A band-filling lower bound for the Hubbard model on the square lattice with flux π at n = 2/3

Spin-½ electrons move on an infinite two-dimensional lattice with sites A and B in each cell. Each cell's bonds, with the far end's cell offset in brackets, are of two types:
  α: A–B, B–A(1,0), with t = 1
  β: A–A(0,1), with t = 1; B–B(0,1), with t = −1
Each site has four bonds.

  H = −Σ_bonds t T_ij + Σ_sites U d_i,

with T_ij = Σ_σ (c†_iσ c_jσ + h.c.), n_i = n_i↑ + n_i↓ and d_i = n_i↑ n_i↓. Here U = 5. There are n = 2/3 electrons per site, or 4/3 per cell, and e is the ground-state energy per site. How well does Pauli's principle for the Hubbard operators bound e?

Bounds are rounded outwards (lower ones down, upper ones up). Gaps and percentages come from the printed numbers.

All sites are equivalent, so a ground state averaged over lattice symmetries and spin rotations has ⟨n_iσ⟩ = 1/3. Split c_σ into ξ_σ = c_σ(1 − n_−σ) and η_σ = c_σ n_−σ. Their mean anticommutators are 2/3 and 1/3, with no cross term. On a site Σ_σ η†η = 2d and ξ†η = 0, so for any μ and λ, H − μN is a quadratic form in (ξ, η). Each level ε of the hopping matrix gives it the block [[ε − μ, ε − λ], [ε − λ, ε − μ + 2.5]]. Since 0 ≤ A†A ≤ {A, A†} for any sum A of these operators, the matching block of occupations lies between 0 and diag(2/3, 1/3). Its least energy f is the sum of the negative eigenvalues of that diagonal matrix times the form's block. They solve E² − τE + D = 0, with τ the product's trace and D its determinant. With both spins,
  e ≥ (2/3)μ + 2 avg f(ε),
where avg is the mean over the levels.

At wave vector k the levels solve ε² − 4 − 2 cos k₁ − 2 cos 2k₂ = 0. Let w sum the products of t over the walks of j steps from A to each site. By j:
    1: 1 on B(−1,0), A(0,−1), B, A(0,1). Σw² = 4.
    2: 4 on A; 1 on A(−1,0), A(0,−2), A(0,2), A(1,0). Σw² = 20.
    3: 5 on B(−1,0), A(0,−1), B, A(0,1); 1 on B(−2,0), B(−1,−2), A(−1,−1), A(−1,1), B(−1,2), A(0,−3), B(0,−2), B(0,2), A(0,3), A(1,−1), B(1,0), A(1,1). Σw² = 112.
    4: 20 on A; 8 on A(−1,0), A(0,−2), A(0,2), A(1,0); 2 on A(−1,−2), A(−1,2), A(1,−2), A(1,2); 1 on A(−2,0), A(0,−4), A(0,4), A(2,0). Σw² = 676.
    5: 28 on 4 sites; 10 on 8 sites; 9 on 4 sites; 2 on 8 sites; 1 on 12 sites. Σw² = 4304.
    6: 112 on A; 57 on 4 sites; 24 on 4 sites; 12 on 4 sites; 3 on 8 sites; 1 on 4 sites. Σw² = 28496.
The moment M_j = avg ε^j is (−1)^j w at the start, and M_2j = Σw². So M_2 = 4, M_4 = 20, M_6 = 112 and M_8 = 676, and odd ones vanish.

A site's |t| add up to 4, so x = ε/4 lies in [−1, 1], and any polynomial p(x) ≤ f there gives a bound. It suffices that p ≤ 0, p ≤ τ and p² − τp + D ≥ 0, which exact root isolation confirms. The mean of x^j is M_j/4^j.
  μ = −0.2, λ = −1.2: τ = ε + 31/30, D = (1/9)ε − 0.2, p = −1.652x² + 1.33x − 0.282, and −2/15 + 2(−0.282 − 1.652 × 0.25) gives e ≥ −1.5234.
  μ = −1, λ = −1.9: τ = ε + 11/6, D = (7/45)ε − 11/450, p = −0.669x⁴ + 1.38x³ − 1.026x² + 0.325x − 0.038, and −2/3 + 2(−0.038 − 1.026 × 0.25 − 0.669 × 0.078125) gives e ≥ −1.3602.
  μ = −1, λ = −1.9: τ = ε + 11/6, D = (7/45)ε − 11/450, p = 0.766x⁶ − 0.946x⁵ − 0.877x⁴ + 1.91x³ − 1.086x² + 0.251x − 0.021, and −2/3 + 2(−0.021 − 1.086 × 0.25 − 0.877 × 0.078125 + 0.766 × 7/256) gives e ≥ −1.3469.
For the last, with each entry rounded from its exact value:
ε | τ | D | roots | f | p
−4 | −2.167 | −0.647 | −2.433, 0.266 | −2.433 | −2.433
−3 | −1.167 | −0.491 | −1.495, 0.328 | −1.495 | −1.543
−2 | −0.167 | −0.336 | −0.669, 0.502 | −0.669 | −0.670
−1 | 0.833 | −0.180 | −0.178, 1.011 | −0.178 | −0.184
0 | 1.833 | −0.024 | −0.013, 1.847 | −0.013 | −0.021
1 | 2.833 | 0.131 | 0.047, 2.786 | 0 | −0.0004
2 | 3.833 | 0.287 | 0.076, 3.757 | 0 | −0.001
3 | 4.833 | 0.442 | 0.093, 4.740 | 0 | −0.003
4 | 5.833 | 0.598 | 0.104, 5.729 | 0 | −0.003

Upper bounds come from trial states. Uncorrelated sites, filled at random so as to minimize just the on-site terms, have energy 0. A Hartree–Fock state in a tripled cell (local spins up to 0.25, hardly any net spin, densities that differ by up to 0.07 on equivalent sites) gives e ≤ −0.9797. Separate strips holding 7/8 of the bonds, in matrix-product states of bond dimension 120, give e ≤ −1.0158. A gap is the distance from a lower bound to −1.0158, relative to the energy 1.0158 gained over the uncorrelated sites.

Higher degrees use longer walks:
highest degree allowed | μ | λ | lower bound | gap | seconds
2 | −0.2 | −1.2 | −1.5234 | 50% | 0.2
4 | −1 | −1.9 | −1.3602 | 34% | 0.2
6 | −1 | −1.9 | −1.3469 | 33% | 0.2
8 | −0.98 | −1.82 | −1.3410 | 32% | 0.2
12 | −0.88 | −1.84 | −1.3390 | 32% | 0.4
16 | −0.89 | −1.84 | −1.3387 | 32% | 0.6
24 | −0.89 | −1.84 | −1.3386 | 32% | 2

Bounding the two parts of H separately gives −1.5037 for the free band (at degree 24) and 0 for the on-site term, a gap of 48%. The table's last row closes 34% of that. With λ = μ, so that no multiple of ξ†η = 0 is added to H − μ Σ c†c, degree 24 gives −1.4214 in place of −1.3386.

Anderson's bound instead spreads one cell of H − μN over equivalent terms of an operator h on the sites A00 B00 A01 B01 A02 B02, numbered from 1, and takes its lowest level over all particle numbers. Symmetries may change signs of c, so within a type a hopping on a bond of opposite t counts with a minus sign. Sites are named by position, so B10 is site B of cell (1,0). The best weights, at μ = −0.85, round to
  h = −1.13(T_12 + T_56)/2 − 0.87 T_34 − (T_13 + T_35)/2 + (T_24 + T_46)/2 + 2.19(d_1 + d_5)/2 + 2.19(d_2 + d_6)/2 + 2.81 d_3 + 2.81 d_4 + 0.48(n_1 + n_5)/2 + 0.48(n_2 + n_6)/2 + 0.37 n_3 + 0.37 n_4.
With 0, 1, 2, … electrons the lowest levels are about 0.00, −0.81, −1.41, −1.78, −1.841, −1.77, −1.55, −0.08, 1.58, 3.65, 5.83, 9.20, 13.40. The proved minimum gives e ≥ [−1.8411 − 0.85 × 4/3]/2 ≥ −1.4873. A separate certificate, not shown, has less rounded coefficients, and its own minimum over all particle numbers gives −1.4863.
Below, n varies, and new upper bounds are from mean-field states.
n | separate parts | degree 24 | cluster | upper bound
1/4 | −0.6466 | −0.6395 | −0.7072 | −0.5895
1/2 | −1.1883 | −1.1378 | −1.2899 | −0.9585
2/3 | −1.5037 | −1.3386 | −1.4863 | −1.0158
3/4 | −1.6443 | −1.3449 | −1.5387 | −0.9671
1 | −1.9170 | −1.0661 | −1.4546 | −0.7674
The cluster never beats the degree-24 bound here.

Result: −1.3386 ≤ e ≤ −1.0158, a gap of 32%. The lower bound comes from band filling at degree 24, by a separate certificate that is not shown. The best mean-field energy found, −0.9797, is too high by 0.0361 to 0.3589.